Two-electron density-matrix bounds for BCl, (8e, 7o)

The bond length is set to 1.72 Å. H is the Coulomb Hamiltonian of 8 electrons in the 7 natural orbitals of a ¹A₁ CASSCF/cc-pVTZ solution, with 7 inner orbitals (5 a₁, 1 b₁, 1 b₂) kept full. This finite model is defined by its integrals in double precision, and its lower bounds say nothing about the continuum.

Orbitals (C2v labels; main atomic weights):
1 (b₁), 2 (b₂): Cl 3pπ
3 (a₁): σ; Cl 3p 74%, B 2p 15%
4 (a₁): σ on B; B 2s 76%, B 2p 23%
5 (b₁), 6 (b₂): B 2pπ
7 (a₁): σ*; B 2p 37%, Cl 3p 21%, non-valence 25%

The determinant Φ with occupations |2222000⟩ lies at −484.1542 hartree. E is H's lowest singlet eigenvalue, in millihartree (mEh) from there, and −E will be called the correlation energy. How closely does each positivity condition bound E, and what does it forbid?

Energy bounds are rounded outwards (lower ones down, upper ones up). The gaps and percentages that follow come from the printed numbers, and are rounded down where marked ≥.

⟨H⟩ is linear in the one- and two-electron density matrices (the moments), so its minimum under conditions that every state obeys is a lower bound, here certified in interval arithmetic. The minimizing moments are called the optimum. With annihilators a, occupations n = a†a and their total N, ⟨B†B⟩ ≥ 0 for any linear combination B of monomials aa (D), a†a† (Q) or a†a (G). For aaa (T1) or a†aa (T2), the three-electron terms cancel in ⟨B†B + BB†⟩ ≥ 0. The moments are spin-invariant, and obey the sum rules ⟨X(N − 8)⟩ = ⟨XS_z⟩ = 0 for X = 1 or a†a. So the 8 electrons form 10 singlet and 18 triplet pairs, and the 6 holes 6 and 9. The 209 distinct moments fill blocks of these sizes.
operators | A₁ | A₂ | B₁ | B₂
D, Q, spin 0 | 12 | 4 | 6 | 6
D, Q, spin 1 | 5 | 4 | 6 | 6
G, spin 0 | 17 | 8 | 12 | 12
G, spin 1 | 17 | 8 | 12 | 12
T1, spin 1/2 | 32 | 24 | 28 | 28
T1, spin 3/2 | 7 | 12 | 8 | 8
T2, spin 1/2 | 99 | 72 | 86 | 86
T2, spin 3/2 | 39 | 36 | 36 | 36

H couples Φ by V = 89 mEh to a function with occupations |2220200⟩ that lies Δ = 423 above it, so those two alone reach about Δ/2 − √(V² + Δ²/4) = −18. Full CI (142 ¹A₁ functions) gives a state Ψ with the leading weights |2222000⟩ 0.920, |2220200⟩ 0.030, |2220020⟩ 0.030, |2202002⟩ 0.0048, |1212101⟩ 0.0038, |2112011⟩ 0.0038 and occupations 1.990, 1.990, 1.980, 1.877, 0.070, 0.070, 0.023. Ψ proves E ≤ −62.2002 and is numerically exact, so a lower bound's gap to that is its own slack. Among cheaper upper bounds, CISD (30 functions) gives −58.9, CISDT (72 functions) gives −60.42 and CISDTQ (121 functions) gives −62.150.

In the ladder, Pauli caps each spin orbital at one electron. An eigenvalue is the least value of a condition's mean square over B with coefficients of norm 1, and the last column has those below −10⁻⁵ of the next two conditions, at each optimum.
conditions | E ≥ | gap | gap over −E | seconds | eigenvalues
D | −2367 | 2304.7998 | 3705% | 0.02 | Q −2.8, G −11
D+Pauli | −1925 | 1862.7998 | 2995% | 0.02 | Q −1.0, G −5.9
DQ | −217.9 | 155.6998 | 250% | 0.03 | G −0.80, T1 −0.19
DG | −76.58 | 14.3798 | 23% | 0.04 | Q −0.039, T1 −0.026
DQG | −67.34 | 5.1398 | 8.3% | 0.07 | T1 −0.0061, T2 −0.0088
DQG+T1 | −64.26 | 2.0598 | 3.3% | 0.1 | T2 −0.0026
DQG+T2 | −62.3783 | 0.1781 | 0.29% | 0.5 | –
DQG+T1+T2 | −62.3782 | 0.1780 | 0.29% | 0.5 | –

D alone lets orbital 4 [σ on B] hold 3.82 electrons, and Pauli closes 19% of the D gap.

The D+Pauli optimum violates Q, for example on orbital 4 [σ on B]. For B = a†₄↑a†₄↓, B†B = (1−n₄↑)(1−n₄↓) = 1 − n₄↑ − n₄↓ + n₄↑n₄↓ has the mean 0.061 in Ψ, but −0.759 in that optimum. In all, Q closes 92% of the D+Pauli gap. Imposing this inequality alone gives E ≥ −1815, or 6.4% of the gain from Q.

The DQ optimum violates G, for example on orbitals 3 [σ] and 4 [σ on B]. Take B₁ = a†₃↑a₄↓ and B₂ = a†₄↑a₄↓.
rounded mean of | Ψ | DQ
B₁†B₁ = (1−n₃↑)n₄↓ = n₄↓ − n₃↑n₄↓ | 0.009 | 0.037
B₂†B₂ = (1−n₄↑)n₄↓ = n₄↓ − n₄↑n₄↓ | 0.001 | −0.008
B₁†B₂ = −n₄↓a†₄↑a₃↑ | −0.002 | −0.041
The last column's −0.008 for B₂ is already impossible, and the cross term makes it worse. For B = B₁ + B₂, ⟨B†B⟩ = 0.037 − 0.008 − 2×0.041 = −0.053, against 0.006 in Ψ. In all, G closes 97% of the DQ gap. Imposing this 2×2 block alone gives E ≥ −214.1, or 2.5% of the gain from G. All of G on these 2 orbitals gives E ≥ −213.1, or 3.2% of that gain.

The DG optimum violates Q, for example on orbitals 1, 2 [Cl 3pπ]. Take B₁ = a†₂↑a†₂↓ and B₂ = a†₁↑a†₁↓.
rounded mean of | Ψ | DG
B₁†B₁ = (1−n₂↑)(1−n₂↓) = 1 − n₂↑ − n₂↓ + n₂↑n₂↓ | 0.001 | −0.003
B₂†B₂ = (1−n₁↑)(1−n₁↓) = 1 − n₁↑ − n₁↓ + n₁↑n₁↓ | 0.001 | −0.003
B₁†B₂ = a₂↓a₂↑a†₁↑a†₁↓ = a†₁↑a†₁↓a₂↓a₂↑ | 0.000 | −0.009
The last column's −0.003 for B₁ is already impossible, and the cross term makes it worse. For B = B₁ + B₂, ⟨B†B⟩ = −0.003 − 0.003 − 2×0.009 = −0.024, against 0.002 in Ψ. In all, Q closes 64% of the DG gap. Imposing this 2×2 block alone gives E ≥ −75.61, or 10% of the gain from Q. All of Q on these 2 orbitals gives E ≥ −75.47, or 12% of that gain.

The DQG optimum violates T1, for example on orbitals 4 [σ on B] and 5, 6 [B 2pπ]. For B = a₆↑a₅↑a₄↓ (braces are anticommutators), {B†, B} = n₄↓n₅↑n₆↑ + (1−n₄↓)(1−n₅↑)(1−n₆↑) = 1 − n₄↓ − n₅↑ − n₆↑ + n₄↓n₅↑ + n₄↓n₆↑ + n₅↑n₆↑ has the mean 0.001 in Ψ, but −0.002 in that optimum. In all, T1 closes 60% of the DQG gap. Imposing this inequality alone gives E ≥ −67.04, or 9.7% of the gain from T1. All of T1 on these 3 orbitals gives E ≥ −66.98, or 12% of that gain.

The DQG optimum violates T2, for example on orbitals 1 [Cl 3pπ], 4 [σ on B] and 5 [B 2pπ]. Take B₁ = a†₅↓a₄↑a₁↑ and B₂ = a†₄↓a₅↑a₁↑.
rounded mean of | Ψ | DQG
{B₁†, B₁} = n₁↑n₄↑(1−n₅↓) + (1−n₁↑)(1−n₄↑)n₅↓ = n₅↓ + n₁↑n₄↑ − n₁↑n₅↓ − n₄↑n₅↓ | 0.9306 | 0.9280
{B₂†, B₂} = n₁↑(1−n₄↓)n₅↑ + (1−n₁↑)n₄↓(1−n₅↑) | 0.0306 | 0.0329
{B₁†, B₂} = −[n₁↑ + (1−n₁↑)]a†₄↑a†₄↓a₅↓a₅↑ = −a†₄↑a†₄↓a₅↓a₅↑ | 0.1673 | 0.1807
In the last column the cross term's size exceeds the Cauchy–Schwarz limit √(0.9280×0.0329) = 0.1747. For B = B₁ − 5B₂, ⟨B†B + BB†⟩ = 0.9280 + 25×0.0329 − 10×0.1807 = −0.0565, against 0.0226 in Ψ. In all, T2 closes 97% of the DQG gap. Imposing this 2×2 block alone gives E ≥ −67.27, or 1.4% of the gain from T2. All of T2 on these 3 orbitals gives E ≥ −67.17, or 3.4% of that gain.

The DQG+T1 optimum violates T2, for example on orbitals 3 [σ], 4 [σ on B] and 7 [σ*]. Take B₁ = a†₃↓a₄↑a₃↑ and B₂ = a†₇↓a₇↑a₃↑.
rounded mean of | Ψ | DQG+T1
{B₁†, B₁} = n₃↑(1−n₃↓)n₄↑ + (1−n₃↑)n₃↓(1−n₄↑) = n₃↓ − n₃↑n₃↓ + n₃↑n₄↑ − n₃↓n₄↑ | 0.0042 | 0.0040
{B₂†, B₂} = n₃↑n₇↑(1−n₇↓) + (1−n₃↑)(1−n₇↑)n₇↓ | 0.0009 | 0.0008
{B₁†, B₂} = [n₃↑ + (1−n₃↑)]a†₄↑a†₇↓a₇↑a₃↓ = a†₄↑a†₇↓a₇↑a₃↓ | 0.0019 | 0.0024
In the last column the cross term's size exceeds the Cauchy–Schwarz limit √(0.0040×0.0008) = 0.0018. For B = B₁ − 2B₂, ⟨B†B + BB†⟩ = 0.0040 + 4×0.0008 − 4×0.0024 = −0.0024, against 0.0002 in Ψ. In all, T2 closes 91% of the DQG+T1 gap. Imposing this 2×2 block alone gives E ≥ −64.170, or 4.8% of the gain from T2. All of T2 on these 3 orbitals gives E ≥ −63.974, or 15% of that gain.

The optima's moments, here and above, are uncertified. In this selection, n with no arrow counts both spins, and S is an orbital's spin.
rounded mean of | Ψ | DQG+T1+T2 | DQG+T1 | DQG | DQ
n₁, n₂ | 1.990 | 1.990 | 1.988 | 1.986 | 1.814
n₃ | 1.980 | 1.980 | 1.979 | 1.977 | 1.899
n₄ | 1.877 | 1.876 | 1.873 | 1.862 | 1.764
n₅, n₆ | 0.070 | 0.070 | 0.073 | 0.081 | 0.277
n₇ | 0.023 | 0.023 | 0.026 | 0.027 | 0.155
a†₅↑a†₅↓a₄↓a₄↑ | −0.167 | −0.167 | −0.170 | −0.181 | −0.229
a†₇↑a†₇↓a₃↓a₃↑ | −0.071 | −0.072 | −0.076 | −0.079 | −0.201
a†₆↑a†₆↓a₅↓a₅↑ | 0.030 | 0.030 | 0.031 | 0.034 | 0.069
S₃·S₇ | −0.006 | −0.006 | −0.006 | −0.005 | −0.003
S₁·S₅ | −0.005 | −0.005 | −0.006 | −0.004 | −0.063

So −62.3782 ≤ E ≤ −62.2002. CISD provably holds at least 58.9/67.34 ≥ 87.4% of the correlation energy by DQG, and 58.9/62.3782 ≥ 94.4% by DQG+T1+T2.